The local spin of Ge in GeP from energy bounds alone

GeP has a bond of 2.16 Å, with z pointing from Ge to P. Ĥ is the Coulomb Hamiltonian of 9 electrons (38 more are frozen) in 8 orbitals: 10σ² 11σ² 12σ² 5π³ of Hartree–Fock (ROHF) in cc-pVTZ, and the 3 virtual combinations closest to the STO-3G space. Its rounded integrals define a finite-basis problem, not the continuum one. Energies are in mEh, with totals counted from E(ROHF) = −2416.112 Eh. The spin-averaged Fock levels are 10σ −784 (64% on P), 11σ −539 (59% on Ge), 12σ −337 (54% on Ge), 5π −312/−182, 6π 110/117 and 13σ 373 (53% on Ge). Percentages are uncertified weights of orbitals on atoms and, below, of vectors in excitations i → a of the ROHF determinant (only the largest are listed).

ψ is the lowest of 588 ²B₁ states (in C₂v), and A is the local spin of Ge, S² of the electrons in its valence atomic orbitals. Operators are projected on these states. Atomic orbitals are the valence STO-3G functions, projected on the active orbitals and Löwdin-orthogonalized. Enclose ⟨A⟩ in ψ from the concavity of the lowest energy of Ĥ + λA, using a sharp floor under the second level and these trial states, found anew at each λ in fixed orbitals: Ritz vectors in the Hartree–Fock determinant's Krylov spaces. Bounds are rounded outwards. Widths are taken from the printed bounds; other table entries, intermediate steps and diagnostics use unrounded values.

As exceptions, the worked example's bounds on ⟨A⟩, its δ, each λ* and ratios quoted in the text come from the printed numbers. The Ritz bound U is rounded up, and Temple's L down.

The ROHF value is 0.879. A's spectrum lies between A₋ = 0 and A₊ = 6. With ψ as a trial state, the lowest ²B₁ level of Ĥ + λ(A − 0.88) obeys E₀(λ) ≤ E₀(0) + λ(⟨A⟩ − 0.88). So ⟨A⟩ is enclosed by a Ritz bound U ≥ E₀(0) and Temple's L = E − σ²/(β − E) ≤ E₀(±λ), where E and σ are a trial state's mean energy and spread. β is the second level (at λ = 0, 93% 5π → 6π) rounded down, and is proved by an untimed Cholesky factorization after lifting the lowest state. λ is in mEh.

Krylov 6 (6 functions) has U = −61.75. At λ = 20, L = −58.352 − 14.497²/(99 + 58.352) ≈ −59.69, so ⟨A⟩ ≥ 0.88 + (−59.69 + 61.75)/20 ≈ 0.98. At λ = −20, L = −66.565 − 17.031²/(78 + 66.565) ≈ −68.58, so ⟨A⟩ ≤ 0.88 + (−61.75 + 68.58)/20 ≈ 1.23.
λ | E | σ | β | L | ⟨A⟩
−100 | −104.18 | 37.5 | −27 | −122.43 | ≤ 1.49
−50 | −76.84 | 21.6 | 59 | −80.27 | ≤ 1.26
−20 | −66.57 | 17.0 | 78 | −68.58 | ≤ 1.23
−10 | −63.97 | 16.1 | 84 | −65.73 | ≤ 1.28
−5 | −62.82 | 15.7 | 87 | −64.47 | ≤ 1.43
0 | −61.75 | 15.4 | 89 | −63.32 | –
5 | −60.77 | 15.1 | 92 | −62.27 | ≥ 0.77
10 | −59.88 | 14.9 | 94 | −61.32 | ≥ 0.92
20 | −58.35 | 14.5 | 99 | −59.69 | ≥ 0.98
50 | −55.59 | 14.2 | 109 | −56.81 | ≥ 0.97
100 | −56.24 | 14.3 | 115 | −57.45 | ≥ 0.92

Summed over excited states, the uncertified curvature −E₀″(0) is χ = 2×0.184²/152 (93% 5π → 6π) + 2×0.333²/257 (77% 5π → 6π) + 2×0.383²/389 (66% 5π² → 6π²) + 2×0.256²/464 (50% 5π² → 6π²) + … ≈ 0.00364. If the uncertainty δ = U − L(0) = 1.57 and χ stayed constant, ±λ would give a width of 2δ/λ + χλ, which is least, 0.21, at λ* = √(3.14/0.00364) ≈ 29. Of the actual 0.25, rounding aside, about 58% comes from the errors of L, 31% from curvature and the rest from the error of U.

For each trial space, trying round λ in a range set by λ*, the excitation gap and A's spread, and with the width in units of 0.205, the distance from ROHF's 0.879 to the uncertified true 1.084:
trial | dimension | ms each | δ | λ* | best λ tried | lower | upper | width
ROHF | 1 | <0.1 | 630 | 590 | 200, −50 | A₋ | A₊ | 29
Krylov 2 | 2 | 0.3 | 73 | 200 | 200, −50 | 0.4 | 3.4 | 15
Krylov 4 | 4 | 0.6 | 7.3 | 63 | ±50 | 0.91 | 1.52 | 3.0
Krylov 6 | 6 | 0.9 | 1.6 | 29 | ±20 | 0.98 | 1.23 | 1.2
Krylov 8 | 8 | 1 | 0.29 | 13 | ±10 | 1.038 | 1.134 | 0.47
Krylov 12 | 12 | 2 | 0.010 | 2.3 | ±2 | 1.075 | 1.093 | 0.088
Krylov 16 | 16 | 2 | 0.00038 | 0.46 | ±0.5 | 1.0827 | 1.0862 | 0.017

From Krylov 6 to Krylov 16, δ shrinks 4200-fold and the width 71-fold. The ROHF value, 0.87935, is first excluded by Krylov 4, and Krylov 16 proves that correlation in this space raises ⟨A⟩ by 0.2033 to 0.2069.

Varying Ge–P, with new orbitals but λ kept near its best value above, Krylov 16 gives:
Ge–P | ROHF value | β − U | δ | λ | lower | upper
2.16 Å | 0.88 | 151 | 0.00038 | ±0.5 | 1.0827 | 1.0862
2.50 Å | 0.79 | 106 | 0.0051 | ±2 | 1.084 | 1.099
2.90 Å | 0.67 | 75 | 0.095 | ±2 | 1.11 | 1.23
3.50 Å | 0.19 | 46 | 6.7 | ±2 | −1.9 | 4.9